Classical spins with Dzyaloshinskii–Moriya and off-diagonal terms on the square lattice, with J₁, D₁, J₂ and Γ₂

The infinite square lattice consists of the integer points (x, y), with metric R² = x² + y². Each site has a classical unit vector S in three dimensions, and each pair of class 1 has the energy J₁ S·S′ + D₁ n·(S×S′) and each pair of class 2 has the energy J₂ S·S′ − Γ₂ n_αn_β(S_αS′_β + S_βS′_α). For the separation (x, y) from S to S′, n is the shortest integer vector along (x, y, 0), and α, β are the axes on which n is not zero.

class | R² | example | pairs per site
1 | 1 | (0,0) to (1,0) | 2
2 | 2 | (0,0) to (1,1) | 2

Bound the ground-state energy per site, E₀, for (J₁, D₁, J₂, Γ₂) = (6, 1, 1, 1), (−3, −4, 1, −2), (−4, −1, 1, 2) and (4, −3, 2, −1).

Decimal bounds are rounded outwards (lower ones down, upper ones up). Gaps come from the printed bounds.

The Luttinger–Tisza method relaxes |S| = 1 on every site to ⟨|S|²⟩ = 1 on average. The energy is then a quadratic form in Fourier modes, so E₀ ≥ min λ(k), where λ is the lowest eigenvalue of Λ = ½ Σ M e^(ik·r), summed over the separations r, with M the matrix of a bond S·MS′. Here k·r = ux + vy. The nonzero upper entries are
Λ(x,x) = Λ(y,y) = Λ(z,z) = J₁(cos u + cos v) + 2J₂ cos u cos v
Λ(x,y) = 2Γ₂ sin u sin v
Λ(x,z) = −D₁ i sin v
Λ(y,z) = D₁ i sin u

Symmetric points of the zone, with some exact eigenvalues, are:
k₁ = (0°, 0°): 2J₁ + 2J₂ (×3)
k₂ = (180°, 0°): −2J₂ (×3)
k₃ = (180°, 180°): 2J₂ − 2J₁ (×3)

For (6, 1, 1, 1), the largest singular value of M is √37 in class 1 and 2 in class 2, so term by term E₀ ≥ −2·√37 − 2·2 ≥ −16.17.
In floating point, λ = 14, −2, −10 at the symmetric points. The least found is −10.1665, at k = (166.6°, 166.6°). A grid of N steps along each reciprocal period misses at most B(2π/N)²/8, where B sums bounds on Λ's second derivatives in those phases. With B = 22, the grids N = 8, 64, 8192 (refined only where needed, in interval arithmetic) have the least λ = −10, −10.1621, −10.1665, and so prove E₀ ≥ −11.7, −10.189, −10.1666.
Coplanar spins, optimized in the 28-site cell with periods (1,1), (14,−14) (directions not listed), have energies per site, coupling by coupling, of (−11.6960, −0.3146, 1.9001, −0.0536) and E ≤ −10.1641. So −10.1666 ≤ E₀ ≤ −10.1641. Relative to the size of the upper bound, the gaps were 59% (terms) and 0.025% (Luttinger–Tisza).

For (−3, −4, 1, −2), the largest singular value of M is 5 in class 1 and 3 in class 2, so term by term E₀ ≥ −2·5 − 2·3 = −16.
Here λ = −4, −2, 8 at the symmetric points. The least found is −7.1231, at k = (76°, 0°). With B = 26, the grids N = 8, 64, 8192 have the least λ = −7, −7.1182, −7.1231, and so prove E₀ ≥ −9.1, −7.150, −7.1232.
Coplanar spins at azimuth k·r on the site at r, with k = (76°, 0°), all at polar angle 90° (as whenever none is given), turning right-handedly about (1,0,0) and averaged over a common phase, have energies (−3.72577, −3.88118, 0.48384, 0) and E ≤ −7.1231. So −7.1232 ≤ E₀ ≤ −7.1231. The gaps were 125% (terms) and 0.0014% (Luttinger–Tisza, all from the grid and rounding).

For (−4, −1, 1, 2), the largest singular value of M is √17 in class 1 and 3 in class 2, so term by term E₀ ≥ −2·√17 − 2·3 ≥ −14.25.
Here λ = −6, −2, 10 at the symmetric points. The least found is −7.0879, at k = (49°, 49°). With B = 22, the grids N = 8, 64, 8192 have the least λ = −7.0711, −7.0850, −7.08787, and so prove E₀ ≥ −8.8, −7.112, −7.0879. The eigenvector there is elliptical, with axis ratio 0.40.
Noncoplanar spins, optimized in the 32-site cell with periods (4,4), (4,−4) (directions not listed), have energies (−5.45249, −0.82060, 0.94605, −1.44160) and E ≤ −6.7686. So −7.0879 ≤ E₀ ≤ −6.7686. The gaps were 111% (terms) and 4.7% (Luttinger–Tisza).

For (4, −3, 2, −1), the largest singular value of M is 5 in class 1 and 3 in class 2, so term by term E₀ ≥ −2·5 − 2·3 = −16.
Here λ = 12, −4, −4 at the symmetric points. The least found is −7, at k = (180°, 90°). With B = 26, the grids N = 8, 64, 8192 each have the least λ = −7, and so prove E₀ ≥ −9.1, −7.032, −7.0001.
Coplanar spins with periods (2,0), (1,2), pointing along [0,0,1] at (0,0); [0,0,−1] at (1,0); [1,0,0] at (0,1); [−1,0,0] at (1,1), have energies (−4, −3, 0, 0) and E = −7. So −7.0001 ≤ E₀ ≤ −7. The gaps were 129% (terms) and 0.0014% (Luttinger–Tisza, all from the grid and rounding).